Barta's bound for the Heisenberg model on a 12-site fragment of the simple cubic lattice

For 12 spins 1/2, H = Σ Sᵢ·Sⱼ over 18 bonds: 1–2, 1–4, 1–7, 2–5, 2–8, 3–4, 3–10, 4–5, 4–11, 5–12, 6–7, 6–10, 7–8, 7–11, 8–12, 9–10, 10–11, 11–12. Bound the lowest energy E with total Sᶻ = 1, and the step from E to the lowest energy with Sᶻ = 2.

Bounds are rounded outwards (lower ones down, upper ones up) unless marked “about”. Errors and the step's range come from the printed bounds.

Rotating the sublattice {2,4,7,10,12} by π about z (Marshall) makes every exchange element −1/2, so E ≥ min Hψ/ψ for any ψ > 0 on the 792 configurations with 5 spins down. By Lieb–Mattis the ground state has spin (7 − 5)/2 = 1, so E is its energy. If a counts antiparallel bonds, ψ = 1 has Hψ/ψ = 4.5 − a. As a is at most 18 and averages 18×2×5×7/(12×11) = 105/11, −13.5 ≤ E ≤ −5.045.

Take ψ = tᵃ with t = 1.28. Exchanging an antiparallel bond's spins adds −½t^(the change in a) to the diagonal energy. The worst configuration at each a:
a | configurations | down spins of the worst | Hψ/ψ
18 | 1 | {2,4,7,10,12} | −4.5 − ½(t⁻³ + 9t⁻⁴ + 5t⁻⁵ + 3t⁻⁶) ≥ −7.484
15 | 4 | {1,5,8,10,11} | −3 − ½(2 + t⁻¹ + 2t⁻² + 5t⁻³ + 5t⁻⁴) ≥ −7.125
14 | 16 | {4,5,7,8,10} | −2.5 − ½(4 + 2t⁻¹ + 4t⁻² + t⁻³ + 3t⁻⁴) ≥ −7.300
13 | 26 | {2,4,7,10,11} | −2 − ½(t⁵ + 3t⁻¹ + 6t⁻² + 2t⁻³ + t⁻⁴) ≥ −7.385
12 | 64 | {2,4,10,11,12} | −1.5 − ½(t⁶ + 2 + 2t⁻¹ + 5t⁻² + t⁻³ + t⁻⁴) ≥ −7.431
11 | 123 | {1,2,10,11,12} | −1 − ½(2t² + 2t + 6 + t⁻¹) ≥ −7.310
10 | 153 | {1,2,4,10,11} | −0.5 − ½(2t³ + 2t² + t + 3 + t⁻¹ + t⁻²) ≥ −7.072
9 | 171 | {1,4,7,10,11} | −½(t⁵ + t⁴ + 2t³ + 2 + t⁻¹ + 2t⁻²) ≥ −7.159
8 | 136 | {4,5,10,11,12} | 0.5 − ½(t⁶ + 2t⁴ + t³ + 2 + t⁻¹ + t⁻²) ≥ −7.128
7 | 63 | {1,3,4,7,11} | 1 − ½(t⁵ + t⁴ + 2t³ + 3t²) ≥ −6.615
6 | 26 | {1,2,4,5,9} | 1.5 − ½(t⁵ + 3t⁴ + t³ + t²) ≥ −6.113
5 | 9 | {1…5} | 2 − ½(t⁶ + t⁵ + 3t⁴) ≥ −5.944
So E ≥ −7.484. Raising t worsens the row a = 12, and lowering it a = 18. Numerically, those values of a hold 13% and 27% of the true state's weight.

For comparison, H is the sum of the stars of 3 and 4 bonds around {2,4,7,10,12}, with the minima −(3 + 2)/4 and −(4 + 2)/4, so E ≥ −2×1.25 − 3×1.5 = −7.

The eigenvector certifies −6.62961 ≤ E ≤ −6.62960. Barta's and Rayleigh's bounds, each optimized, with parameters counted after symmetry and errors relative to that upper end:
  tᵃ (1 parameter): −7.451 (12%) and −6.282 (5.2%)
  a factor per bond and site (19 parameters, 0.1 s): −6.993 (5.5%) and −6.505 (1.9%)
  + pairs at distance 2 (35 parameters, 0.2 s): −6.915 (4.3%) and −6.571 (0.88%)
  + all pairs (41 parameters, 0.1 s): −6.906 (4.2%) and −6.575 (0.82%)
Rayleigh's best t is about 1.385, and at its unrounded value Barta's bound is about −9.6.

With 4 spins down, such functions give [−5.837, −5.598]. So by them alone the step lies between −5.837 + 6.575 = 0.738 and −5.598 + 6.906 = 1.308. That sector's eigenvector certifies [−5.61513, −5.61512], and the two eigenvectors narrow the difference to [1.01447, 1.01449].